Casimir bounds for a Heisenberg magnet on a graph of nine sites and 14 bonds

Site i has spin sᵢ and spin vector Sᵢ (ħ = 1). Enclose the lowest eigenvalue E₀ of
  (a) H = 2S₁·S₂ + 2S₂·S₃ + 2S₂·S₄ + 2S₂·S₅ + 2S₂·S₆ + 2S₂·S₇ + 2S₂·S₈ + 2S₂·S₉ + S₆·S₇ + S₆·S₈ + S₆·S₉ + S₇·S₈ + S₇·S₉ + S₈·S₉, with all spins 1
  (b) H = 2S₁·S₂ + 2S₂·S₃ + 2S₂·S₄ + 2S₂·S₅ + 2S₂·S₆ + 2S₂·S₇ + 2S₂·S₈ + 2S₂·S₉ + S₆·S₇ + S₆·S₈ + S₆·S₉ + S₇·S₈ + S₇·S₉ + S₈·S₉, with all spins 1/2
  (c) H = S₁·S₂ + S₂·S₃ + S₂·S₄ + S₂·S₅ + S₂·S₆ + S₂·S₇ + S₂·S₈ + S₂·S₉ + S₆·S₇ + S₆·S₈ + S₆·S₉ + S₇·S₈ + S₇·S₉ + S₈·S₉, with spin 3/2 on sites 1, 3, 4 and 5; 1 on site 2; 2 on sites 6, 7, 8 and 9

Bounds are rounded outwards (lower ones down, upper ones up). Percentages come from the rounded numbers as printed.

(a) Giving each term its own lowest eigenvalue, E₀ ≥ −44. Larger blocks can do better, and the addition of angular momenta solves some of them.

If the spins of two groups of sites add up to p ≥ q, the scalar product of their spin vectors is at least −q(p + 1). Allowing stars (a site with some of its neighbours), write H as the sum of the left sides in
  2S₂·(S₁ + S₃ + S₄ + S₅ + S₆ + S₇ + S₈ + S₉) ≥ −2·1·9 = −18
  (1/2)S₆·(S₇ + S₈ + S₉) ≥ −(1/2)·1·4 = −2
  (1/2)S₇·(S₆ + S₈ + S₉) ≥ −2
  (1/2)S₈·(S₆ + S₇ + S₉) ≥ −2
  (1/2)S₉·(S₆ + S₇ + S₈) ≥ −2
The shared terms add up: 1/2 + 1/2 = 1 for S₆·S₇, S₆·S₈, S₆·S₉, S₇·S₈, S₇·S₉, S₈·S₉. So E₀ ≥ −26.

Over all pairs of a group with total spin S, Σ Sᵢ·Sⱼ = [S(S+1) − Σ sᵢ(sᵢ+1)]/2. Allowing fully connected groups, write H as the sum of the left sides in
  S₂·(S₁ + S₃ + S₄ + S₅) ≥ −1·5 = −5
  S₂·(S₁ + S₃ + S₄ + S₅ + S₆ + S₇ + S₈ + S₉) ≥ −1·9 = −9
  S₂·S₆ + S₂·S₇ + S₂·S₈ + S₂·S₉ + S₆·S₇ + S₆·S₈ + S₆·S₉ + S₇·S₈ + S₇·S₉ + S₈·S₉ ≥ (0 − 5·2)/2 = −5
Here 1 + 1 = 2 for S₁·S₂, S₂·S₃, S₂·S₄, S₂·S₅, S₂·S₆, S₂·S₇, S₂·S₈, S₂·S₉. So E₀ ≥ −19. Allowing bipartite blocks (two groups with every bond between them) gains nothing.

For an upper bound, take the state with
  S₁ + S₃ + S₄ + S₅ + S₆ + S₇ (spin 6) and S₂ coupled to spin 5 up, with scalar product −7 and ⟨S₁ᶻ⟩ = ⟨S₃ᶻ⟩ = ⟨S₄ᶻ⟩ = ⟨S₅ᶻ⟩ = ⟨S₆ᶻ⟩ = ⟨S₇ᶻ⟩ = 35/36, ⟨S₂ᶻ⟩ = −5/6
  the singlet S₈·S₉ = −2
In a group of sites at its largest spin p, Sᵢ acts as sᵢ/p times the group's spin, and an inner bond gives sᵢsⱼ. The moments follow from a rule: if spins p and q are coupled to total spin S with Sᶻ = S, the first has the mean z component [S(S+1) + p(p+1) − q(q+1)]/(2S + 2). A bond between separate factors of the state gives ⟨Sᵢᶻ⟩⟨Sⱼᶻ⟩. This gives ⟨H⟩ = 2·(−7/6) + 2·(−7/6) + 2·(−7/6) + 2·(−7/6) + 2·(−7/6) + 2·(−7/6) + 1 − 2 = −15.

Hence −19 ≤ E₀ ≤ −15, a gap of 27% of the trial energy's depth below the spectrum's mean (at 0). Numerically (uncertified) E₀ ≈ −15.0000, so the lower bound has all of the slack.

(b) Term by term, E₀ ≥ −33/2.

Allowing stars, write H as the sum of the left sides in
  2S₂·(S₁ + S₃ + S₄ + S₅ + S₆ + S₇ + S₈ + S₉) ≥ −2·(1/2)·5 = −5
  (1/2)S₆·(S₇ + S₈ + S₉) ≥ −(1/2)·(1/2)·(5/2) = −5/8
  (1/2)S₇·(S₆ + S₈ + S₉) ≥ −5/8
  (1/2)S₈·(S₆ + S₇ + S₉) ≥ −5/8
  (1/2)S₉·(S₆ + S₇ + S₈) ≥ −5/8
Here 1/2 + 1/2 = 1 for S₆·S₇, S₆·S₈, S₆·S₉, S₇·S₈, S₇·S₉, S₈·S₉. So E₀ ≥ −15/2 = −7.5.

Allowing fully connected groups, write H as the sum of the left sides in
  S₂·(S₁ + S₃ + S₄ + S₅) ≥ −(1/2)·3 = −3/2
  S₂·(S₁ + S₃ + S₄ + S₅ + S₆ + S₇ + S₈ + S₉) ≥ −(1/2)·5 = −5/2
  S₂·S₆ + S₂·S₇ + S₂·S₈ + S₂·S₉ + S₆·S₇ + S₆·S₈ + S₆·S₉ + S₇·S₈ + S₇·S₉ + S₈·S₉ ≥ (3/4 − 5·(3/4))/2 = −3/2
Here 1 + 1 = 2 for S₁·S₂, S₂·S₃, S₂·S₄, S₂·S₅, S₂·S₆, S₂·S₇, S₂·S₈, S₂·S₉. So E₀ ≥ −11/2 = −5.5. Allowing bipartite blocks gains nothing.

For an upper bound, take the state with
  S₁ + S₃ + S₄ + S₅ (spin 2) and S₂ coupled to spin 3/2 up, with scalar product −3/2 and ⟨S₁ᶻ⟩ = ⟨S₃ᶻ⟩ = ⟨S₄ᶻ⟩ = ⟨S₅ᶻ⟩ = 9/20, ⟨S₂ᶻ⟩ = −3/10
  the singlets S₆·S₉ = S₇·S₈ = −3/4
This gives ⟨H⟩ = 2·(−3/8) + 2·(−3/8) + 2·(−3/8) + 2·(−3/8) − 3/4 − 3/4 = −9/2 = −4.5.

Hence −5.5 ≤ E₀ ≤ −4.5, a gap of 22% of the trial energy's depth below the spectrum's mean (at 0). Numerically E₀ ≈ −4.5000, so the lower bound has all of the slack.

(c) Term by term, E₀ ≥ −58.

Allowing stars, write H as the sum of the left sides in
  S₂·(S₁ + S₃ + S₄ + S₅ + S₆ + S₇ + S₈ + S₉) ≥ −1·15 = −15
  (1/2)S₆·(S₇ + S₈ + S₉) ≥ −(1/2)·2·7 = −7
  (1/2)S₇·(S₆ + S₈ + S₉) ≥ −7
  (1/2)S₈·(S₆ + S₇ + S₉) ≥ −7
  (1/2)S₉·(S₆ + S₇ + S₈) ≥ −7
Here 1/2 + 1/2 = 1 for S₆·S₇, S₆·S₈, S₆·S₉, S₇·S₈, S₇·S₉, S₈·S₉. So E₀ ≥ −43.

Allowing fully connected groups, write H as the sum of the left sides in
  S₂·(S₁ + S₃ + S₄ + S₅) ≥ −1·7 = −7
  S₂·S₆ + S₂·S₇ + S₂·S₈ + S₂·S₉ + S₆·S₇ + S₆·S₈ + S₆·S₉ + S₇·S₈ + S₇·S₉ + S₈·S₉ ≥ (0 − 2 − 4·6)/2 = −13
So E₀ ≥ −20. Allowing bipartite blocks gains nothing.

For an upper bound, take the state with
  S₁ + S₄ + S₅ (spin 9/2) and S₂ coupled to spin 7/2 up, with scalar product −11/2 and ⟨S₁ᶻ⟩ = ⟨S₄ᶻ⟩ = ⟨S₅ᶻ⟩ = 77/54, ⟨S₂ᶻ⟩ = −7/9
  the singlets S₆·S₉ = S₇·S₈ = −6
  S₃ᶻ = 3/2
This gives ⟨H⟩ = −11/6 + (−7/9)·(3/2) − 11/6 − 11/6 − 6 − 6 = −56/3 ≤ −18.6666.

Hence −20 ≤ E₀ ≤ −18.6666, a gap of 7.1% of the trial energy's depth below the spectrum's mean (at 0).